Nine spin-½ electrons on Haldane's sphere at 2l = 8 with Coulomb repulsion in the n = 1 level, total spin 5/2

N = 9 spin-½ electrons share the 9 orbitals of one Landau level on a sphere, a finite shell with l = 4. That is the value 2l = N − 1 of the ferromagnetic ν = 1 state. With n_m the number of pairs of angular momentum 2l − m (spin triplets for odd m, singlets otherwise), and Haldane's pseudopotentials V_m as coefficients,
H = 0.8201 n₀ + 0.5826 n₁ + 0.6855 n₂ + 0.4897 n₃ + 0.4239 n₄ + 0.3884 n₅ + 0.3673 n₆ + 0.3552 n₇ + 0.3495 n₈.
These are the rounded values for 1/r (in units of e²/εℓ) in the n = 1 Landau level, with r the chord in magnetic lengths ℓ and radius √3. There is no neutralizing background. Bound the lowest energy E with total spin S = 5/2.

Bounds are rounded outwards (lower ones down, upper ones up), and the certificate's constant down. Gaps come from the printed numbers.

The 9 numbers n_m ≥ 0 sum to 36, of which S(S + 1)/2 + 3N(N − 2)/8 = 28 are triplets. Spread evenly over the pair states they give 19.060, the mean energy of all 1,215 states with S = S_z = 5/2. The best S = 5/2 vector in 104 occupation states (50 ms) gives E ≤ 18.376. Gaps to the upper bound are given as shares of the 0.684 gained below that mean.

Minimizing ⟨H⟩ over mean n_m, under conditions that every state obeys, bounds E from below. The rank-k density multipole has the square G_k = 9 + 2 Σ R_k(m) n_m ≥ 0, where the 6j symbol in R_k(m) = 9(−1)^m{4 4 8−m; 4 4 k} makes it a polynomial in x = (8 − m)(9 − m)/40 − 1: R₁ = x, R₂ = (120 x² + 3 x − 40)/77. The spin density gives G′_k = 27 + 2 (Σ_triplet − 3 Σ_singlet) R_k n_m ≥ 0.
With G₁ alone, the minimum 17.638 has n₁ = 191/11, n₄ = 8 and n₅ = 117/11, where R₁ ≈ 0.400, −0.500, −0.700 and G₁ = 0.
With G₁, …, G₄ alone, the minimum 17.835 has n₁ ≈ 15.50, n₃ ≈ 6.89, n₄ = 8, n₅ ≈ 1.40 and n₇ ≈ 4.20, where R₄ ≈ −0.392, 0.290, −0.233, −0.474, 0.500 and G₁ = G₃ = G₄ = 0.
With G₁, …, G₅ alone, the minimum 17.896 has n₁ ≈ 15.06, n₃ ≈ 10.03, n₄ ≈ 3.32, n₅ ≈ 1.53, n₆ ≈ 4.68 and n₇ ≈ 1.37, where R₅ ≈ −0.182, −0.295, −0.290, 0.318, 0.432, −0.250 and G₁ = G₃ = G₄ = G₅ = 0.
With G₁, …, G₆ alone, the minimum 17.947 has n₀ ≈ 0.00518, n₁ ≈ 14.94, n₂ ≈ 0.347, n₃ ≈ 9.86, n₄ ≈ 2.50, n₅ ≈ 3.21, n₆ ≈ 4.08 and n₈ = 29/27, where R₆ ≈ 0.006, −0.053, 0.210, −0.421, 0.360, 0.155, −0.514, 1.000 and G₁ = G₂ = G₃ = G₄ = G₅ = G₆ = 0.
Each row gives the bound, and the multipole that its minimum violates most (relative to its constant term), both from unrounded n_m.
conditions | E ≥ | gap | worst multipole | time
G_k, k ≤ 1 | 17.638 | 108% | G₄ = −18 | <1 ms
G_k, k ≤ 2 | 17.638 | 108% | G₄ = −18 | <1 ms
G_k, k ≤ 3 | 17.638 | 108% | G₄ = −18 | <1 ms
G_k, k ≤ 4 | 17.835 | 79% | G₅ = −6.6 | <1 ms
G_k, k ≤ 5 | 17.896 | 70% | G₆ = −3.1 | <1 ms
G_k, k ≤ 6 | 17.947 | 63% | G′₂ = −4.9 | <1 ms
all G_k, G′_k | 17.960 | 61% | all ≥ 0 | 2 ms
Onsager's choice, subtracting the potential's own multipole expansion, gives 17.909 (gap 68%).

A rounded certificate for the full linear program subtracts
0.1304 G₁ + 0.0118 G₂ + 0.0169 G₃ + 0.0598 G₄ + 0.0546 G₅ + 0.0209 G₆ + 0.0026 G′₂ − 0.0122 (triplets − 28)
from H, leaving the constant −3.06140 and pair energies ≥ 0.58378. So E ≥ 36·0.58378 − 3.06140 ≥ 17.954. The best trial state's excess of 0.422 over that sits, by unrounded values, in G₅ (29%), G₄ (24%), G₆ (18%), G′₂ (10%), G₁ (9%) and G₃ (6%), with the other 4% in smaller terms. The unrounded certificate, which isn't printed, proves the stronger 17.960.

For cubic O, O†O + OO† has no three-body part, so it constrains the n_m too. Its positivity for O = a†a†a† (T1: 18 blocks up to 3×3, 20 ms) gives 18.230 (gap 21%). Adding O = a†a†a (T2: 24 blocks up to 9×9, 50 ms) gives 18.263 (gap 17%). In all, 18.263 ≤ E ≤ 18.376, with the lower bound from the run with T2, whose own certificate isn't printed.

The mean n_m at each optimum, and the structure factor from all the unrounded n_m (uncertified):
m | x | spread evenly | linear program | + T1, T2 | best trial
0 | 0.80 | 3.02 | 0.01 | 0.72 | 0.85
1 | 0.40 | 11.67 | 14.91 | 13.43 | 13.17
2 | 0.05 | 2.31 | 0.46 | 1.70 | 2.14
3 | −0.25 | 8.56 | 9.56 | 8.64 | 8.38
4 | −0.50 | 1.60 | 2.97 | 2.74 | 2.81
5 | −0.70 | 5.44 | 2.89 | 4.47 | 4.61
6 | −0.85 | 0.89 | 3.85 | 2.26 | 1.79
7 | −0.95 | 2.33 | 0.64 | 1.46 | 1.83
8 | −1.00 | 0.18 | 0.72 | 0.57 | 0.41
G_k/9 for k = 1, …, 8, linear program: 0, 0, 0, 0, 0, 0, 0.64, 1.32.
+ T1, T2: 0.00, 0.11, 0.15, 0.14, 0.20, 0.34, 0.51, 0.88.
Best trial: 0.03, 0.10, 0.16, 0.19, 0.25, 0.41, 0.55, 0.72.

The same conditions, spin by spin:
S | E ≥ | E ≤
1/2 | 18.440 | 18.664
3/2 | 18.374 | 18.537
5/2 | 18.263 | 18.376
7/2 | 18.109 | 18.177
9/2 | 17.910 | 17.911
So the ground state has S = 9/2.